Two equal rooms joined by one door

The hard box 0 < x < 14, 0 < y < 7 has a thin hard wall at x = 7, open for 0 < y < 5. Bound the lowest levels of the continuum −∇².

Bounds, including those on the lowest level's shift, are rounded outwards (lower ones down, upper ones up). Gaps and the shift come from the printed numbers.

Without the wall, the first levels are 5π²/196 = 0.2518 and 2π²/49 = 0.40284. With the door shut, the first is 2π²/49 = 0.40284. At energy E, the mode sin qy with q = mπ/7 has κ = √(q² − E), and with unit value at the wall and zero at both ends, its slope drops there by D = 2κ coth 7κ.

Weinstein's method lowers the levels by relaxing ψ = 0 on the wall to the single condition ∫gψ dy = 0. Take g = 6 on (5, 5.25) and 1 on (5.25, 7), so that G = ∫g sin qy dy = [6 cos(5q) − 5 cos(21q/4) − cos(7q)]/q. At E = 0.293:

m | κ | D | G | G²/D ≤
1 | 0.302621i | −0.36904 | 1.7705 | −8.494
2 | 0.71602 | 1.4322 | −2.6015 | 4.726
3 | 1.233 | 2.466 | 2.132 | 1.844
4 | 1.7116 | 3.423 | −0.783 | 0.180
5 | 2.1777 | 4.355 | −0.535 | 0.066
6 | 2.638 | 5.276 | 1.018 | 0.197
7 | 3.0946 | 6.189 | −0.466 | 0.036
8 | 3.5494 | 7.099 | −0.629 | 0.056
9 | 4.003 | 8.006 | 1.453 | 0.264
10 | 4.455 | 8.910 | −1.427 | 0.229

The later terms add at most 0.791, for a total of at most −0.105. A negative total means that the constraint removes the one level below E, so λ₁ ≥ 0.293. From above, let ψ solve −∇²ψ = Eψ in each room. Across the door it is piecewise linear, with 0 at the ends and 3 at 2.5 and 2 at 4.5. Its transform is F = [17/10 sin(5q/2) + 7/2 sin(9q/2) − 4 sin(5q)]/q². At E = 0.301:

m | κ | D | F | F²D ≤
1 | 0.31556i | −0.4681 | 7.734 | −27.99
2 | 0.7104 | 1.421 | 3.0935 | 13.60
3 | 1.2295 | 2.459 | −1.596 | 6.27
4 | 1.7093 | 3.419 | 0.006 | 0.01
5 | 2.176 | 4.352 | 0.131 | 0.08
6 | 2.6363 | 5.273 | −0.539 | 1.54
7 | 3.0933 | 6.187 | 0.527 | 1.72
8 | 3.548 | 7.096 | 0.182 | 0.24
9 | 4.002 | 8.004 | −0.438 | 1.54
10 | 4.4543 | 8.909 | 0.173 | 0.27

The later terms add at most 2.08, for a total of at most −0.64. This has the sign of ∫|∇ψ|² − Eψ², so λ₁ ≤ 0.301. With several functions of each kind the sums become matrices, whose negative eigenvalues count the levels. The first row below starts afresh, with a constant g on each piece of wall and a single hat function in each door, and later rows subdivide these, most finely near the wall's tips. Levels that the first row already fixes to within 0.05% are left out.

functions g, ψ | λ₁ | λ₃ | λ₄ | λ₁'s gap/shift | time
1, 1 | 0.284 to 0.315 | 0.679 to 0.705 | 0.944 to 1.008 | 29% | 0.1 s
4, 3 | 0.2943 to 0.2993 | 0.6875 to 0.6947 | 0.958 to 0.978 | 4.7% | 90 ms
7, 7 | 0.29524 to 0.29617 | 0.6883 to 0.6895 | 0.9602 to 0.9625 | 0.87% | 0.1 s
14, 15 | 0.29552 to 0.29563 | 0.6885 to 0.6887 | 0.9606 to 0.9610 | 0.10% | 0.2 s

The shift of λ₁ from the shut room is 0.1072 to 0.1074, and the table divides by the first. This shift is also the splitting from the lowest odd state, since that ignores the door.